Certifying the spin gap of isobenzofuran in the Hubbard model

The molecule is C₈H₆O, with the SMILES c1ccc2cocc2c1. Its nine heavy atoms, numbered in that order, have one π orbital each, and the 10 bonds are 1–2–…–9, 1–9 and 4–8. The Hamiltonian is H = −t Σ hᵢⱼ + Σ εᵢnᵢ + U Σ nᵢ↑nᵢ↓, where hᵢⱼ = Σσ (c†ᵢσ cⱼσ + h.c.) hops along a bond. Here t = 1 and U = 2, so energies are in units of t. The site energy εᵢ is −3 on oxygen 6, and 0 elsewhere.

For 10 π electrons in this finite lattice model, E(S) is the lowest energy with total spin S. Which spin lies lowest, and by how much?

Bounds are rounded outwards (lower ones down, upper ones up). Gaps and percentages come from the rounded numbers.

The Hückel levels are −3.626, −2.088, −1.194, −1.190, −0.295, 0.592, 1.295, 1.313 and 2.194, so 10 free electrons close a shell below a gap of 0.887. Atom by atom, the frontier orbitals are (0.26, −0.26, −0.34, 0.16, 0.54, 0, −0.54, −0.16, 0.34) at −0.295 and (0.27, 0.27, −0.43, −0.02, 0.46, −0.25, 0.46, −0.02, −0.43) at 0.592. The table has the first four of the five possible spins.

S | multiplets | free electrons | E(S) ≤ (Lanczos vector)
0 | 5,292 | −16.79 | −11.561
1 | 7,560 | −15.90 | −10.907
2 | 2,700 | −13.41 | −9.255
3 | 315 | −10.91 | −7.451

The trial states suggest Δ = E(1) − E(0) ≈ 0.654, but a positive lower bound on Δ needs a lower bound on E(1) above −11.561. We minimize ⟨H⟩ over moments for which ⟨A†B⟩ is a positive semidefinite matrix, and verify the dual solution in interval arithmetic. The sector enters as ⟨A†Z⟩ = 0 for Z = Σnᵢ − 10 and the total Sᶻ − S and S⁺, which annihilate a multiplet's top state. Moments are averaged over the symmetry (1↔2, 3↔9, 4↔8, 5↔7). Rung 0 draws A and B from 1, cᵢσ, nᵢ, nᵢ↑nᵢ↓, cᵢ↑cᵢ↓ and the spins Sᵢ, and each later rung adds a family, all together with adjoints, spin-rotated images and i ↔ j.

rung | added | moments | seconds | E(0) ≥ | E(1) ≥ | Δ ≥ | Δ ≤
0 | – | 146 and 263 | 0.3 | −14.787 | −13.889 | −2.328 | 3.880
1 | nᵢ↓cᵢ↑ on the 9 atoms | 202 and 375 | 0.4 | −11.900 | −11.270 | 0.291 | 0.993
2 | Sᶻᵢcⱼ↑ + S⁻ᵢcⱼ↓ on the 10 bonds | 430 and 850 | 1.2 | −11.707 | −11.070 | 0.491 | 0.800
3 | Sᶻᵢcₖ↑ + S⁻ᵢcₖ↓ on the 13 pairs i, k two bonds apart | 925 and 1970 | 8.6 | −11.640 | −11.031 | 0.530 | 0.733
4 | c†ⱼ↓cᵢ↑cᵢ↓ on the 10 bonds | 1427 and 3024 | 20 | −11.635 | −11.015 | 0.546 | 0.728
5 | c†ᵢσ cⱼσ′ and cᵢσ cⱼσ′ on the 10 bonds | 1622 and 3554 | 31 | −11.625 | −10.997 | 0.564 | 0.718

Rung 1 is the first to prove Δ > 0, and the last bracket is 24% as wide as the expected gap. For the other spins, rung 1 without the condition on S⁺ gives E(S) ≥ −9.720 for all S ≥ 2. So the ground state is a singlet, and these bounds put every other spin at least 0.564 higher. The differences of each rung's two lower bounds, 0.630, 0.637, 0.609, 0.620 and 0.628 from rung 1 on, are only estimates. At rung 3, a rotation-invariant mixture with only ⟨S²⟩ ≥ 2 has 925 moments and gives E(1) ≥ −11.630, a loss of 0.599. Keeping Sᶻ = 1 but dropping the condition on S⁺ gives −11.032, a loss of 0.001.

Some uncertified moments at rung 5, beside the symmetry-averaged trial states', are:

moment | S = 0, optimum | S = 0, trial | S = 1, optimum | S = 1, trial
⟨Sᶻ₁⟩ | 0.000 | 0.000 | 0.061 | 0.053
⟨Sᶻ₃⟩ | 0.000 | 0.000 | 0.155 | 0.161
⟨Sᶻ₄⟩ | 0.000 | 0.000 | −0.015 | −0.026
⟨Sᶻ₅⟩ | 0.000 | 0.000 | 0.278 | 0.291
⟨Sᶻ₆⟩ | 0.000 | 0.000 | 0.043 | 0.042
⟨h₁₂⟩ | 1.074 | 1.060 | 1.314 | 1.363
⟨h₁₉⟩ | 1.401 | 1.429 | 1.046 | 1.028
⟨h₃₄⟩ | 0.980 | 0.956 | 1.104 | 1.128
⟨h₄₅⟩ | 1.267 | 1.285 | 1.043 | 1.048
⟨h₄₈⟩ | 0.898 | 0.909 | 0.949 | 0.940
⟨h₅₆⟩ | 0.828 | 0.832 | 0.596 | 0.580
electrons per orbital at −0.295 | 1.844 | 1.880 | 1.066 | 1.024
electrons per orbital at 0.592 | 0.148 | 0.117 | 0.923 | 0.968
electrons per orbital at 1.295 | 0.064 | 0.055 | 0.092 | 0.072
electrons per orbital at 1.313 | 0.065 | 0.065 | 0.098 | 0.079